Diffusion coefficient of crowding-limited Kawasaki dynamics of a lattice gas with nearest-neighbour repulsion

Each site of an infinite chain is empty (0) or holds a particle (1). Strings of adjacent sites change at these rates:
0100 ⇌ 0010: 1 both ways
0101 ⇌ 0011: 1/2 forward, 9/2 back
1100 ⇌ 1010: 9/2 forward, 1/2 back
1101 ⇌ 1011: 9/4 both ways
The equilibrium is a Markov chain along the line, in which 1 follows 0 with probability 3/4 and 0 follows 1 with probability 3/4. Particles are conserved, so there is no gap: if nothing else is conserved, hydrodynamics predicts that a wave of small wave number k relaxes at the rate Dk². Bound the Green–Kubo coefficient D.

Bounds are rounded outwards (lower ones down, upper ones up). Percentages come from the printed bounds, and the one after “at least” is rounded down.

The density is 1/2, and the particle number's variance per site is χ = (1/4)(1/2)/(3/2) = 1/12. By the Varadhan–Spohn formula, Dχ is the infimum of ΣPc(d + δG)². The sum is over the forward moves, of probability P, rate c and particle displacement d, and δG is the change in any weighted count G of local patterns. G = 0 gives Dχ ≤ (9/128) + (27/128)(1/2) + (3/128)(9/2) + (9/128)(9/4) = 225/512, so D ≤ 675/128.

Upper bounds. Let N count a pattern, with * for any site. Scaling one count optimally removes b²/A, where b = ΣPc·d·δG and A = ΣPc·δG². For G = N(1*11) − N(11*1), the flux Pc, in units of 1/131072, splits by (d, δG) as (1, −1): 18252, (1, 0): 28197, (1, 1): 10098, (1, 2): 1053. The distinct gains from a pattern of up to 4 sites that contains no 0, alone or less its mirror image:
G | b | A | D ≤
N(1*11) | −189/8192 | 0.1607 | 5.234
N(1*11) − N(11*1) | −189/4096 | 0.2484 | 5.171

Lower bounds. Take other reversible rates a, of either sign, on the same moves, such that forward minus backward rates in a window equal h(window less its last site) − h(window less its first). Then ΣPa·δG = 0 for every G, and Cauchy–Schwarz gives Dχ ≥ (ΣPad)²/Σ(Pa²/c).
With each rule padded to 4 sites, take a = 3 for 0100→0010, 1 for 0101→0011, 9 for 1100→1010, 7 for 1101→1011. Then h = 3[*1*] + 6[*11] + 2[1*1] + 6[11*] − 8[111], where brackets test a pattern. So Dχ ≥ (9/8)²/(385/128), and D ≥ 5.049.
With each rule padded to 6 sites, take a = 26 for 001000→000100, 26 for 001001→000101, 26 for 101000→100100, 26 for 101001→100101, 9 for 001010→000110, 8 for 001011→000111, 9 for 101010→100110, 8 for 101011→100111, 81 for 011000→010100, 81 for 011001→010101, 72 for 111000→110100, 72 for 111001→110101, 63 for 011010→010110, 54 for 011011→010111, 54 for 111010→110110, 45 for 111011→110111. Then h = 26[**1**] + 55[**11*] − 9[**111] + 17[*1*1*] + [*1*11] + 55[*11**] − 81[*111*] + 8[*1111] + [11*1*] + 8[11*11] − 9[111**] + 8[1111*] − 8[11111]. So Dχ ≥ (1233/128)²/(56367/256), and D ≥ 5.057.

Optimizing over all patterns, or all such rates, within a window:
sites | independent choices of a | D ≥ | D ≤ | seconds
2 | – | – | 5.274 | <0.01
3 | – | – | 5.274 | <0.01
4 | 2 | 5.050 | 5.171 | <0.01
5 | – | – | 5.169 | 0.01
6 | 4 | 5.065 | 5.1649 | 0.04
7 | – | – | 5.1646 | 0.2
8 | 10 | 5.1555 | 5.1641 | 0.7
10 | 32 | 5.1576 | – | 1

So 5.1576 ≤ D ≤ 5.1641, a width of 0.13% of the upper bound. The uncorrelated estimate G = 0 is too high by at least 2.1%.